Barta's bound for the XY model on a trivalent cage of 3 quadrilaterals and 6 pentagons

For 14 spins 1/2, H = Σ (−SᵢˣSⱼˣ − SᵢʸSⱼʸ) over 21 bonds: the path 1–2–…–14, 1–7, 1–13, 2–6, 3–14, 4–10, 5–9, 8–12, 11–14. Bound the lowest energy E with total Sᶻ = 0, and the step from E to the lowest energy with Sᶻ = 1.

Bounds are rounded outwards (lower ones down, upper ones up) unless marked “about”. Errors and the step's range come from the printed bounds.

Every exchange element is −1/2, though the graph has odd loops, so E ≥ min Hψ/ψ for any ψ > 0 on the 3432 configurations with 7 spins down. If a counts antiparallel bonds, ψ = 1 has Hψ/ψ = −0.5a. As a is at most 17 and averages 21×2×7×7/(14×13) = 147/13, −8.5 ≤ E ≤ −5.653.

Take ψ = tᵃ with t = 1.14. Exchanging an antiparallel bond's spins adds −½t^(the change in a) to the diagonal energy. The worst configuration at each a:
a | configurations | down spins of the worst | Hψ/ψ
17 | 60 | {1,3,4,6,9,11,12} | −½(4 + 8t⁻² + 5t⁻⁴) ≥ −6.559
15 | 308 | {1,3,5,7,9,11,12} | −½(9 + 6t⁻²) ≥ −6.809
13 | 840 | {1,3,4,5,7,11,12} | −½(2t² + 11) ≥ −6.800
11 | 1320 | {1,2,3,4,8,10,12} | −½(3t⁴ + 8) ≥ −6.534
9 | 712 | {1,2,3,4,7,8,10} | −½(3t⁴ + 4t² + 2) ≥ −6.133
7 | 180 | {5…9,11,12} | −½(4t⁴ + 2t² + 1) ≥ −5.178
5 | 12 | {1…7} | −½(5t⁴) ≥ −4.223
So E ≥ −6.809. Raising t worsens the row a = 13, and lowering it a = 15. Numerically, those values of a hold 33% and 26% of the true state's weight.

For comparison, a star of d bonds with Sᶻ = m has its lowest level at −Δ/4 − ½√((d+1)²/4 + (Δ² − 1)m²) if |m| ≤ (d − 1)/2, where Δ = 0 is the zz coupling. Its polarized states, at Δd/4, lie higher. H is half the sum of the stars of 3 bonds around every site, with the minima −4/4, so E ≥ ½(−14×1) = −7.

The eigenvector certifies −6.14399 ≤ E ≤ −6.14398. Barta's and Rayleigh's bounds, each optimized, with parameters counted after symmetry and errors relative to that upper end:
  tᵃ (1 parameter): −6.803 (11%) and −6.086 (0.94%)
  a factor per bond (3 parameters): −6.624 (7.8%) and −6.086 (0.94%)
  + pairs at distance 2 (8 parameters): −6.376 (3.8%) and −6.1367 (0.12%)
  + all pairs (11 parameters): −6.279 (2.2%) and −6.1399 (0.066%)
Rayleigh's best t is about 1.190, and at its unrounded value Barta's bound is about −7.0.

With 6 spins down, such functions give [−6.193, −5.9998]. So by them alone the step lies between −6.193 + 6.1399 = −0.0531 and −5.9998 + 6.279 = 0.2792, which doesn't even show its sign. That sector's eigenvector certifies [−6.00443, −6.00442], and the two eigenvectors narrow the difference to [0.13955, 0.13957].